Ground-state bootstrap of coupled anharmonic modes

On the whole of ℝ², with ħ = 1, H = ½(p_x² + p_y²) + V and
  V = 2x² + 0.25x⁴ − 2y² + 0.25y⁴ − 0.1x²y² − 0.5xy.
Bound the ground energy E₀ on both sides.

Bounds, including derived ones, are rounded outwards (lower ones down, upper ones up). Widths, growth factors and percentages come from the printed numbers, and keep two significant digits.

The ground state is invariant under (x, y) → (−x, −y). The partial derivatives of V are
  V_x = x³ − 0.2xy² + 4x − 0.5y
  V_y = −0.2x²y + y³ − 0.5x − 4y
Stationarity, ⟨[H, O]⟩ = 0, gives
  O = xp_x: ⟨p_x²⟩ = ⟨x⁴⟩ − 0.2⟨x²y²⟩ + 4⟨x²⟩ − 0.5⟨xy⟩
  O = yp_y: ⟨p_y²⟩ = −0.2⟨x²y²⟩ + ⟨y⁴⟩ − 0.5⟨xy⟩ − 4⟨y²⟩
  O = xp_y − yp_x: −1.2⟨x³y⟩ + 1.2⟨xy³⟩ − 0.5⟨x²⟩ − 8⟨xy⟩ + 0.5⟨y²⟩ = 0
So E₀ = ⟨ε⟩, with ε = 0.75x⁴ − 0.3x²y² + 0.75y⁴ + 4x² − xy − 4y².

Every state has ⟨O†O⟩ ≥ 0, and the ground state also has ⟨O†[H, O]⟩ ≥ 0, as O cannot lower its energy. For O = ∂_x + W, with a polynomial W, these are ⟨P⟩ ≥ 0 and ⟨N⟩ ≥ 0, where
  P = xV_x + W² − W_x, N = ½V_xx − 2WV_x + 0.5|∇W|², and likewise in the other variables.

From below:
  O = ∂_x + 1.9x − 0.2y: P₁ = x⁴ − 0.2x²y² + 7.61x² − 1.26xy + 0.04y² − 1.9
  O = ∂_y − 0.2x + 0.2y: P₂ = −0.2x²y² + y⁴ + 0.04x² − 0.58xy − 3.96y² − 0.2
  ε − 0.5P₁ − 0.5P₂ = 0.25x⁴ − 0.1x²y² + 0.25y⁴ + 0.175x² − 0.08xy − 2.04y² + 1.05
This equals −3.35 + Σ vᵀGv, where the positive pivots of G's Gaussian elimination show that it is a sum of squares:
  v = (y², x², 1), G = [0.25, −0.05, −1.03; −0.05, 0.25, 0.0375; −1.03, 0.0375, 4.4], pivots ≈ 0.25, 0.24, 0.038
  v = (y, x), G = [0.02, −0.04; −0.04, 0.1], pivots ≈ 0.020, 0.020
Hence E₀ ≥ −3.35.

From above:
  O = ∂_x + 2.1x: N₃ = −4.2x⁴ + 0.84x²y² − 15.3x² + 2.1xy − 0.1y² + 4.205
  O = ∂_y + 0.6y: N₄ = 0.24x²y² − 1.2y⁴ − 0.1x² + 0.6xy + 6.3y² − 1.82
  −ε − 0.26N₃ − 0.64N₄ = 0.342x⁴ − 0.072x²y² + 0.018y⁴ + 0.042x² + 0.07xy − 0.006y² + 0.0715
This equals 0 + vᵀGv:
  v = (y², xy, x², 1), G = [0.018, 0, −0.07, −0.003; 0, 0.068, 0, 0.035; −0.07, 0, 0.342, 0.021; −0.003, 0.035, 0.021, 0.0715], pivots ≈ 0.018, 0.068, 0.070, 0.052
Hence E₀ ≤ 0.

Give weight 1 to x and y and weight 2 to each momentum. Both conditions, for all O up to a total weight, and stationarity, for products of two such O, form a semidefinite program in the moments. Its least and greatest ⟨H⟩ bound E₀, and its duals are checked exactly. The width between the bounds is relative to the zero-point energy, E₀ − min V ≈ 2.34.

constraints | free moments | lower | upper | width | seconds
⟨V⟩ with position moments only | 8 | −4.1563 | none | — | 0.02
weight 2, without ⟨O†[H, O]⟩ ≥ 0 | 7 | −3.20 | none | — | 0.02
weight 2 (8 operators) | 7 | −3.20 | −0.20 | 1.3 | 0.05
weight 3 (16 operators) | 15 | −1.97 | −0.25 | 0.74 | 0.07
weight 4 (30 operators) | 24 | −1.830 | −1.31 | 0.22 | 0.2
weight 5 (50 operators) | 39 | −1.8200 | −1.8121 | 0.0034 | 0.7
weight 6 (80 operators) | 55 | −1.818879 | −1.8154 | 0.0015 | 3
weight 7 (120 operators) | 79 | −1.81881381 | −1.81832 | 2.1×10⁻⁴ | 13
weight 8 (175 operators) | 104 | −1.81881315 | −1.81881309 | 2.6×10⁻⁸ | 63

Trial states give E₀ ≤ −1.8101 (Hartree product) and E₀ ≤ −1.81881289 (44 oscillator states a variable). The bootstrap's upper bound passes the first at weight 5.

With constraints left out at weight 5, each bound's distance from the opposite end of the best interval, [−1.81881315, −1.81881309], grows by the factor in brackets:

restriction | lower | upper
momenta appear in no product | −2.09 (×230) | −0.26 (×230)
no product of two momenta | −1.833 (×12) | −1.59 (×34)
⟨O†O⟩ only without momenta | −1.8248 (×5.0) | −1.719 (×15)
⟨O†O⟩ only to weight 4 | −1.8204 (×1.3) | −1.776 (×6.4)
no O of weight 5 acts on x | −1.8208 (×1.7) | −1.757 (×9.2)

The same constraints bound other means. The further columns are uncertified.

mean of | certified at weight 5 | a loose optimum at weight 2, without ⟨O†[H, O]⟩ ≥ 0 | Hartree product state
x² | [0.30309, 0.30381] | 0.34 | 0.30
y² | [3.709, 3.736] | 4.15 | 3.74
xy | [0.4536, 0.4579] | 0.56 | 0.44
x⁴ | [0.2603, 0.2614] | 0.12 | 0.26
p_x² | [1.01416, 1.01430] | 0.93 | 1.02

The covariance of x and y is in [0.4536, 0.4579], so they are correlated. The variance of y is at least 3.709, so the dipole sum rule makes its polarizability at least 4 × 3.709² ≥ 55.026. A Gaussian with variances 0.25 and 0.19, centred at (−0.23, −1.9), gives E₀ ≤ −1.7885, above the best upper bound by 1.3% of the zero-point energy.